Rydberg blockade on a 12-site fragment of the face-centred cubic lattice, at detuning Δ = 3

Among 12 atoms, the blockaded pairs are the path 1–2–…–5, the path 8–9–…–12, 1–3, 2–4, 2–5, 3–5, 4–7, 5–8, 6–9, 8–10, 8–11, 9–11, 10–12. No such pair may be doubly excited. In units of half the Rabi frequency, H = −Σ σˣᵢ − Δk on the allowed configurations, where k counts excited atoms and Δ = 3. Bound the lowest energy E₀.

Bounds, including those on Hψ/ψ, ⟨k⟩ and the cliques' levels, are rounded outwards (lower ones down, upper ones up). Widths come from the printed bounds.

Keeping the blockade only inside the cliques {1,2,3}, {4,7}, {5,8}, {6,9}, {10,11,12} enlarges the space, which can only lower the energy. Each clique is then a superatom whose drive grows as √size, with lowest level −(3 + √(9 + 4×3))/2 > −3.792 and −(3 + √(9 + 4×2))/2 > −3.562, so E₀ ≥ −2×3.792 − 3×3.562 = −18.27.

Off-diagonal elements are ≤ 0, so E₀ ≥ min Hψ/ψ for any ψ > 0 (Barta). The N(k) configurations with k excitations leave at most F(k) atoms free to be excited. Take ψ = 1.3ᵏ. Then Hψ/ψ (last column) is lowest for an excited set that leaves the most free:
k | N | such a set | its free atoms | F | −k/1.3 − 3k − 1.3F ≥
0 | 1 | {} | {1…12} | 12 | −15.6
1 | 12 | {6} | {1…5,7,8,10,11,12} | 10 | −16.77
2 | 47 | {6,7} | {1,2,3,5,8,10,11,12} | 8 | −17.94
3 | 70 | {1,5,7} | {6,9,10,11,12} | 5 | −17.81
4 | 42 | {1,5,6,7} | {10,11,12} | 3 | −18.98
5 | 8 | {1,4,6,8,12} | {} | 0 | −18.85
So this ψ gives E₀ ≥ −18.98. From above, ψ = 3ᵏ weights the rows by N×9ᵏ ≈ 1, 108, 3807, 51,030, 275,562, 472,392. The unrounded weights give ⟨k⟩ ≥ 4.514, so E₀ ≤ −(3 + 2/3)⟨k⟩ ≤ −16.55.

Now let ψ be any function of k. Barta gives E₀ ≥ −18.7 if every ratio r(k) = ψ(k+1)/ψ(k) has F(k)r(k) ≤ 18.7 − 3k − k/r(k−1). Rounding each down:
  r(0) = 18.7/12 → 1.558
  r(1) = (18.7 − 3 − 1/1.558)/10 → 1.505
  r(2) = (18.7 − 6 − 2/1.505)/8 → 1.421
  r(3) = (18.7 − 9 − 3/1.421)/5 → 1.517
  r(4) = (18.7 − 12 − 4/1.517)/3 → 1.354
and finally 18.7 − 15 − 5/1.354 ≈ 0.0072 ≥ 0. This is a tridiagonal eigenproblem with squared off-diagonals (k+1)F(k) = 12, 20, 24, 20, 15. Rayleigh's upper bound replaces F(k) by its mean (k+1)N(k+1)/N(k), giving 12, 2²×47/12 ≈ 15.7, 3²×70/47 ≈ 13.4, 4²×42/70 ≈ 9.60, 5²×8/42 ≈ 4.76.

Or each excited atom brings its own factor:
atoms | neighbours | factor | true occupation ≈
6, 7 | 6: {9} | 2.36 | 0.86
1, 12 | 1: {2,3} | 1.95 | 0.71
2, 3, 10, 11 | 2: {1,3,4,5} | 0.97 | 0.08
4, 9 | 4: {2,3,5,7} | 1.06 | 0.04
5, 8 | 5: {2,3,4,8} | 1.68 | 0.44
Of the 180 configurations, none is worse than the first of these three:
  {1,4,6,8,12} excited, none free: −15 − 2/1.95 − 1/1.06 − 1/2.36 − 1/1.68 ≥ −17.989
  {6,7} excited, {1,2,3,5,8,10,11,12} free: −6 − 2/2.36 − 2×1.95 − 4×0.97 − 2×1.68 ≥ −17.988
  {1,5,6,7,10} excited, none free: −15 − 1/1.95 − 1/1.68 − 2/2.36 − 1/0.97 ≥ −17.987
So E₀ ≥ −17.989, against −18.98 with one factor.

Barta's and Rayleigh's bounds, each optimized separately, with parameters counted after symmetry and widths relative to the 2.2168 that driving provably gains below −15:
  ψ(k), from the two tridiagonal eigenvalues (5 parameters): [−18.6958, −16.5785], 95.5%
  a factor per excited atom (5 parameters): [−17.9861, −17.1075], 40%
  × a function of k (9 parameters): [−17.7526, −17.1100], 29%
  × a factor per free atom (12 parameters): [−17.3838, −17.2042], 8.1%
  × second-neighbour pair factors (15 parameters): [−17.3714, −17.2043], 7.5%
  eigenvector (all 180 configurations): [−17.2169, −17.2168]

Eigenvectors also give E₀ ≥ −16.1219 at Δ = 2.75 and −18.3295 at 3.25. By concavity in Δ, the ground state's ⟨k⟩ lies between 4(17.2168 − 16.1219) = 4.3796 and 4(18.3295 − 17.2168) = 4.4508. So a measurement finds one of the 8 maximum independent sets with probability ≥ ⟨k⟩ − 4 ≥ 0.3796 (numerically 0.54).